Sum-rule bounds on the π polarizability of OHCHCHCHCHCHO

C₅H₆O₂ is the planar all-trans zigzag OH–CH–CH–CH–CH–CH–O, numbered 1 to 7 in that order. Its chain bonds lie in the yz plane at ±30° to +y, with the even atoms towards +z, and all its angles are 120°, with the zigzag continued by the H on O1. It has O1–C2 = 1.34, C2–C3 = 1.35, C3–C4 = 1.45, C4–C5 = 1.36, C5–C6 = 1.46, C6–O7 = 1.22, O–H = 0.97 and C–H = 1.09 Å. Ĥ is the Coulomb Hamiltonian of 8 π electrons (44 more are frozen) in 7 orbitals: π₁² π₂² π₃² π₄² of Hartree–Fock (RHF) in cc-pVDZ, and the 3 virtual π combinations closest to the STO-3G space. Its rounded integrals define a finite-basis problem, not the continuum one. Energies are in Eh, with totals counted from E(RHF) = −342.532 Eh. The Fock levels are π₁ −0.600 (74% on O1), π₂ −0.521 (46% on O7), π₃ −0.435 (30% on C4), π₄ −0.309 (30% on C5), π₅ 0.155 (27% on C4), π₆ 0.297 (29% on C6) and π₇ 0.398 (27% each on C4 and C5). Percentages are uncertified weights of orbitals on atoms and, below, of vectors in excitations i → a of the RHF determinant (only the largest are listed).

ψ is the lowest of 490 ¹A′ states (in Cs). An excited state n, at ω above it, has strength s = |⟨n|Y|ψ⟩|², where Y sums the electrons' coordinates. Bound α_yy = 2Σs/ω, and likewise α_zz, in atomic units, from the sums m_k = Σsωᵏ, which are expectation values in ψ, and a sharp floor under ω. Bounds are rounded outwards. Widths are taken from the printed bounds; other table entries, intermediate steps and diagnostics use unrounded values.

Y takes ψ into 489 excited ¹A′ states, as 77% π₄ → π₅ and 4.8% π₃ → π₆. The lowest (17% π₄² → π₅²) has ω ≥ Δ = 0.306. Both ψ and Δ come from an untimed diagonalization, and are then verified. The sums are m₀ = 7.88035, m₁ = 2.70438, m₂ = 0.974747 and m₃ = 0.381561. Putting every ω at Δ gives Unsöld's α_yy ≤ 2m₀/Δ = 15.761/0.306 ≈ 51.6. The mean is a₁ = m₁/m₀ = 0.34318, so by convexity α_yy ≥ 15.761/0.34318 ≈ 45.9. With the variance b₁² = m₂/m₀ − a₁² ≈ 0.00592, the worst case is a 2×2 matrix with elements a₁, b₁ and a* that has one level at Δ. That needs a* = 0.306 + 0.00592/(0.34318 − 0.306) ≈ 0.4652, so α_yy ≤ 15.761/(0.34318 − 0.00592/0.4652) ≈ 47.7. From m₃ the true element is a₂ ≈ 0.6652, and 15.761/(0.34318 − 0.00592/0.6652) ≈ 47.14 is a lower bound again. In general the sums through m_2k fix k Lanczos steps, and α_yy = 2m₀/(a₁ − b₁²/(a₂ − b₂²/…)). As the derivatives of 1/ω alternate in sign, this is too low when cut off after a_k (Gauss), and too high when closed by the a* that puts a pole at Δ (Radau):
k | a_k | b_k | a* | α_yy ≥ | ≤ | width/middle
1 | 0.3432 | 0.07694 | 0.4652 | 45.9 | 47.7 | 3.8%
2 | 0.6652 | 0.2596 | 0.6430 | 47.14 | 47.39 | 0.53%
3 | 1.066 | 0.3329 | 0.5680 | 47.280 | 47.314 | 0.072%
4 | 1.344 | 0.4601 | 0.5789 | 47.2926 | 47.2979 | 0.011%

The 4 steps take 1 ms. At k = 2, Gauss puts the rounded strengths 7.495 at 0.326 and 0.385 at 0.683, and Radau 5.743 at 0.306, 2.063 at 0.426 and 0.074 at 0.919. The uncertified spectrum's main lines are 0.634 at 0.307 (17% π₄² → π₅²), 6.20 at 0.319 (73% π₄ → π₅) and 0.626 at 0.511 (34% π₃ → π₆). Radau's pole at Δ gives 79% of its bound, but the real level only 8.7% of α_yy. The upper side has 38% of the unrounded slack. The oscillator strengths sum to 2m₁ = 5.41, against 8 active electrons.

Z takes ψ into 489 excited ¹A′ states, as 20% π₂ → π₇, 16% π₃ → π₇ and 9.5% π₄ → π₅. The lowest (17% π₄² → π₅²) has ω ≥ Δ = 0.306. Here m₀ = 1.636, so α_zz ≤ 3.273/0.306 ≈ 10.7, and then:
k | a_k | b_k | a* | α_zz ≥ | ≤ | width/middle
1 | 0.5644 | 0.1303 | 0.3717 | 5.79 | 6.31 | 8.6%
2 | 0.5792 | 0.2891 | 0.7089 | 6.116 | 6.204 | 1.4%
3 | 1.068 | 0.4356 | 0.8347 | 6.169 | 6.187 | 0.29%

By each table's last row, the difference α_yy − α_zz lies in [41.1056, 41.1289], and its sign is settled at k = 1. At a frequency ν < 0.306, 2/ω becomes 1/(ω − ν) + 1/(ω + ν). At k = 4, the ν² coefficient of α_yy lies in [445.92, 446.72], and α_yy(ν) in:
ν | k = 1 | k = 2 | k = 4
0.092 | [49.4, 52.1] | [51.15, 51.59] | [51.404, 51.420]
0.18 | [63.3, 70.7] | [67.4, 69.4] | [68.39, 68.53]
0.28 | [137, 266] | [177, 248] | [198, 216]

Changing O1–C2 from 1.34 Å, with new orbitals:
O1–C2 | Δ | m₀ | a₁ | b₁ | α_yy at k = 1 | at k = 4
1.20 Å | 0.301 | 8.462 | 0.3320 | 0.0849 | [50.9, 53.2] | [52.9241, 52.9311]
1.50 Å | 0.303 | 7.389 | 0.3538 | 0.0729 | [41.7, 43.4] | [42.8094, 42.8133]
1.60 Å | 0.302 | 7.167 | 0.3589 | 0.0716 | [39.9, 41.5] | [40.8761, 40.8796]

So α_yy falls at each step from 1.20 Å to 1.60 Å.